Hydrogen in a hard sphere with an electric field and a magnetic field

In atomic units and without spin, H = ½(p + A)² − 1/r + 2z, with A = ½(−y, x, 0), in the continuum ball r < 2, with ψ = 0 at its wall. Enclose E, the lowest level with L_z = −1. Levels are counted within that sector.

Bounds are rounded outwards (lower ones and floors down, upper ones up). Gaps come from the printed numbers.

Split off U = 2z + 0.125(x² + y²), which is at least −4 in the ball. The rest, including ½L_z, separates, and local energies bound its first levels:
level | orbital | at least | with U = −4
1 | 2p | 1.076 | −2.924
2 | 3d | 2.827 | −1.173
3 | 4f | 4.842 | 0.842
4 | 3p | 5.769 | 1.769
5 | 5g | 7.146 | 3.146

Try f = r(2 − r)Y(1, −1), where Y(ℓ, m) are normalized spherical harmonics with Condon–Shortley signs.
  zY(1, −1) = r[(√5/5)Y(2, −1)], and ⟨r⟩ = 5/4.
  (x² + y²)Y(1, −1) = r²[(4/5)Y(1, −1) − (2√14/35)Y(3, −1)], and ⟨r²⟩ = 5/3.
With ⟨½p²⟩ = 21/8 and ⟨1/r⟩ = 7/8, E ≤ 2.625 − 0.875 − 0.5 + 1/6 ≤ 1.417, and the variance is 3.696. Temple's bound E ≥ ⟨H⟩ − variance/(ρ − ⟨H⟩) needs a floor ρ under level 2 but above ⟨H⟩, and −1.173 is too low.

To raise it, replace U by sU − 4(1 − s), so that every level rises with s. A floor ρ for one level then stays valid at larger s. There, each negative root of (H − ρ)v = μ(H − ρ)²v in a basis gives a floor ρ + 1/μ for one of the levels below (Lehmann). With 105 polynomials, and each s chosen beforehand from their Ritz values:
s | floor used | new floors, from level 1 | seconds, given the matrices
0.3 | 3.146 for level 5 | −1.740, 0.044, 2.074, 2.992 | 0.006
0.5 | 2.992 for level 4 | −1.013, 0.833, 2.887 | 0.004
1 | 2.887 for level 3 | 0.614, 2.721 | 0.004
With ρ = 2.721 as the floor for level 2, the single function f gives E ≥ 1.4167 − 3.696/1.304 ≥ −1.5. Three orthogonal functions, each normalized, do better:
function | row of H | row of H² | coefficient
r(2 − r)Y(1, −1) | 1.417, 1.046, 1.155 | 5.703, 15.610, 6.109 | 10
r(2 − r)(r − 5/4)Y(1, −1) | 1.046, 6.708, 0.537 | 15.610, 81.469, 8.668 | −2
r²(2 − r)Y(2, −1) | 1.155, 0.537, 3.395 | 6.109, 8.668, 23.823 | −1
That mixture has ⟨H⟩ ≈ 109.135/105 ≈ 1.039, ⟨H²⟩ ≈ 208.091/105 ≈ 1.982 and variance 0.902, so 0.50 ≤ E ≤ 1.04.

Lehmann's lower bound is Temple's for the best mixture. Here it and Ritz's upper bound use polynomials in r, x, y and z that vanish at the wall, and Δ ≈ 2.11 is the distance to level 2.
degree | functions | Lehmann from 2.721 | Ritz | gap/Δ | seconds, given the matrices
2 | 1 | −1.5 | 1.5 | 1.4 | 0.003
3 | 3 | 0.51 | 0.80 | 0.14 | 0.003
4 | 6 | 0.603 | 0.643 | 0.019 | 0.003
5 | 10 | 0.6127 | 0.6171 | 0.0021 | 0.004
6 | 15 | 0.61420 | 0.61453 | 1.6e-4 | 0.004
8 | 28 | 0.6143342 | 0.6143412 | 3.3e-6 | 0.003
10 | 45 | 0.614340755 | 0.614340776 | 1.0e-8 | 0.004
The first floor, −1.173, is below E itself.

The best function has ⟨z⟩ ≈ −0.557 (f has 0) and ⟨x² + y²⟩ ≈ 1.02 (f has 1.33), and its largest weights are 0.7385 on Y(1, −1), 0.2341 on Y(2, −1), 0.0258 on Y(3, −1), 0.0015 on Y(4, −1) and 5.2e-5 on Y(5, −1) (uncertified).

Scaling the applied fields:
factor | steps in s | level 2's floor before | after | lower | upper
0.1 | 1 | 2.877 | 3.276 | 1.52102 | 1.52103
0.3 | 1 | 1.977 | 3.169 | 1.38140 | 1.38141
0.7 | 2 | 0.177 | 2.928 | 0.99115 | 0.99116
1 | 3 | −1.173 | 2.721 | 0.61434 | 0.61435
1.3 | 4 | −2.523 | 2.489 | 0.17919 | 0.17920